Electrons at fillings 1/9, 3/10 and 1/2 of the n = 2 Landau level, near a stronger dielectric

Spin-polarized electrons on the infinite plane are confined to the n = 2 Landau level, with ν particles per flux quantum. Lengths are in magnetic lengths ℓ, and energies in e²/ℓ. A half-space with 3 times the host's permittivity begins at distance 0.6, which gives each unit charge an image −0.5. The pair potential is v(r) = 1/r − 0.5/√(r² + 1.44), with transform v̂(k) = 2π(1 − 0.5 exp(−1.2k))/k. The level's form factor is F = 1 − x + (1/8)x², with x = k². We bound ε, the least interaction energy per particle less the uniform mean field, in this projected model.

Bounds are rounded outwards: lower ones and their terms down, and upper ones (the trial states' energies) up. Gaps and percentages come from the printed numbers.

The guiding centres Rⱼ have a structure factor s = ⟨|Σⱼ exp(ik·Rⱼ)|²⟩/N ≥ 0, averaged over angles and without the mean density's peak. Write x = k² and [f] = ∫s f exp(−x/2) dx. A particle has on average aₘ = 2ν − 2(−1)ᵐ + [Lₘ] ≥ 0 partners of relative angular momentum m, with Laguerre's Lₘ(x). The statistics make aₘ = 0 for even m. With U = (1 − x + (1/8)x²)² v̂/(4π), ε = ε₀ + [U]/2, where ε₀ = −½∫U exp(−x/2) dx = −0.30582, rounded down. Since s ≥ 0, any W ≤ U has [W] ≤ [U]. A certificate is a W whose moment the constraints bound from below. Interval arithmetic proves each inequality for all x > 0.

Those are the pair constraints. For three-fermion operators O, ⟨O†O + OO†⟩ ≥ 0 gives matrix conditions on the same unknowns. T2 is for a pair with odd m and a hole with angular momentum j about it, up to some m + j. Its diagonal is aₘ/4 + [ψ] ≥ 1, where ψ = 2(i!/(i + l)!) xˡ Lᵢ⁽ˡ⁾(x)² exp(−x/2), i = min(m, j) and l = |m − j|. T1 is for three particles, up to some total angular momentum, and starts with 3a₁ + a₃ ≥ 16 − 16/(3ν).

ν = 1/9.
W = 0.097L₀ + 0.013L₁ + 0.053L₂ + 0.026L₃ + 0.069L₄ + 0.015L₅ = 0.273 − 0.548x + 0.695x²/2 − 0.452x³/6 + 0.144x⁴/24 − 0.015x⁵/120 ≤ U

x | 0.5 | 1.1 | 2 | 4.9 | 7 | 12.9
U | 0.1569 | 0.0011 | 0.0803 | 0.1760 | 0.0029 | 10.96
W | 0.0768 | −0.0010 | 0.0563 | 0.1742 | −0.0697 | 10.81

So [W] = 0.33 − 0.546ν + 0.013a₁ + 0.026a₃ + 0.015a₅, and ε ≥ −0.30582 + 0.13466 = −0.17116.

ν = 3/10. Use T2 for m = 3 and j = 2, with ψ = (2/3)x(3 − 3x + (1/2)x²)² exp(−x/2). The optimum with pair constraints alone violates it, with a₃/4 + [ψ] = 0.791.
W = 0.0818L₀ + 0.0394L₂ + 0.022525L₃ + 0.066L₄ + 0.0104L₅ + 0.0209ψ = 0.220125 − 0.462375x + 0.606975x²/2 − 0.390525x³/6 + 0.118x⁴/24 − 0.0104x⁵/120 + 0.0209ψ ≤ U

x | 0.5 | 1.2 | 2 | 3.7 | 6.8 | 10 | 15
U | 0.1569 | 0.0002 | 0.0803 | 0.2415 | 0.0001 | 1.915 | 25.63
W | 0.0713 | −0.0001 | 0.0748 | 0.2413 | −0.0005 | 1.854 | 25.57

So [W] = 0.32945 − 0.44025ν + 0.0173a₃ + 0.0104a₅ + 0.0209(a₃/4 + [ψ] − 1), and ε ≥ −0.30582 + 0.09868 = −0.20714.

ν = 1/2. Use T2 for m = 1 and j = 1, with ψ = 2(1 − x)² exp(−x/2). The optimum with pair constraints alone violates it, with a₁/4 + [ψ] = 0.822.
W = 0.0523L₀ + 0.01305L₁ + 0.0319L₂ + 0.0533L₄ + 0.0066L₅ + 0.0522ψ = 0.15715 − 0.32305x + 0.4177x²/2 − 0.2792x³/6 + 0.0863x⁴/24 − 0.0066x⁵/120 + 0.0522ψ ≤ U

x | 0.5 | 1.3 | 2 | 4 | 5.9 | 10 | 15.7
U | 0.1569 | 0.0030 | 0.0803 | 0.2387 | 0.0603 | 1.915 | 32.61
W | 0.0626 | 0.0029 | 0.0684 | 0.2198 | 0.0594 | 1.794 | 32.50

So [W] = 0.2879 − 0.3143ν + 0.0066a₅ + 0.0522(a₁/4 + [ψ] − 1), and ε ≥ −0.30582 + 0.06537 = −0.24045.

Upper bounds come from Hartree–Fock states. Uniform occupation gives νε₀, and each density wave adds its direct energy less its exchange.

State | ν = 1/9 | ν = 3/10 | ν = 1/2
uniform occupation | −0.0339 | −0.0917 | −0.1529
stripes | −0.1177 (period 6.7) | −0.1770 (period 6.1) | −0.2185 (period 6.2)
triangular Wigner crystal | −0.1401 | −0.1668 | −0.2021
triangular crystal of 2-particle bubbles | −0.0971 | −0.1872 | −0.2100
triangular crystal of 3-particle bubbles | – | −0.1764 | −0.2172
triangular crystal of 4-particle bubbles | – | −0.1529 | −0.2159

Optimized lower bounds follow, first from the pair constraints up to a given m, and last with one group of them left out.

Constraints | ν = 1/9 | ν = 3/10 | ν = 1/2 | Time
s ≥ 0 alone | −0.3059 | −0.3059 | −0.3059 | –
m ≤ 1 | −0.3059 | −0.3059 | −0.3059 | 0.1 s
m ≤ 3 | −0.3059 | −0.3059 | −0.3059 | 0.2 s
m ≤ 5 | −0.1682 | −0.2104 | −0.2447 | 0.06 s
m ≤ 7 | −0.1521 | −0.2068 | −0.2441 | 0.09 s
m ≤ 11 | −0.1455 | −0.2064 | −0.2439 | 0.1 s
m ≤ 15 | −0.1448 | −0.2063 | −0.2438 | 0.1 s
m ≤ 19 | −0.1448 | −0.2062 | −0.2438 | 0.1 s
pairs and T1 to 15 | −0.1448 | −0.2062 | −0.2342 | 0.2 s
pairs and T2 to 4 | −0.1448 | −0.2061 | −0.2397 | 0.2 s
pairs and T2 to 10 | −0.1448 | −0.2038 | −0.2348 | 0.4 s
pairs and T1 to 15 and T2 to 16 | −0.1447 | −0.2025 | −0.2318 | 1 s
m ≤ 19 without the statistics' zeros | −0.1448 | −0.2067 | −0.2445 | –
m ≤ 19 without aₘ ≥ 0 | −0.1961 | −0.2195 | −0.2441 | –

With gaps relative to the best trial state's gain over uniform occupation:
At ν = 1/9, −0.1447 ≤ ε ≤ −0.1401 (4.3%); T1 and T2 close 2.1% of the gap that pairs leave.
At ν = 3/10, −0.2025 ≤ ε ≤ −0.1872 (16%); T1 and T2 close 19% of the gap that pairs leave.
At ν = 1/2, −0.2318 ≤ ε ≤ −0.2185 (20%); T1 and T2 close 47% of the gap that pairs leave.

The first amplitudes at the relaxations' optima are uncertified, and 0 means under 0.0005.

m | 1 | 3 | 5 | 7
pseudopotential Vₘ | 0.207 | 0.184 | 0.147 | 0.109
ν = 1/9: aₘ with pair constraints | 0 | 0 | 0 | 0
with T1 and T2 | 0 | 0 | 0 | 0
in the best trial state | 0 | 0.0007 | 0.01 | 0.06
ν = 3/10: aₘ with pair constraints | 0.98 | 0 | 0 | 0.88
with T1 and T2 | 1.05 | 0 | 0 | 2.48
in the best trial state | 1.02 | 0.20 | 0.73 | 1.33
ν = 1/2: aₘ with pair constraints | 2.11 | 0.88 | 0 | 5.42
with T1 and T2 | 1.86 | 1.29 | 0.96 | 2.91
in the best trial state | 1.96 | 1.29 | 1.61 | 1.96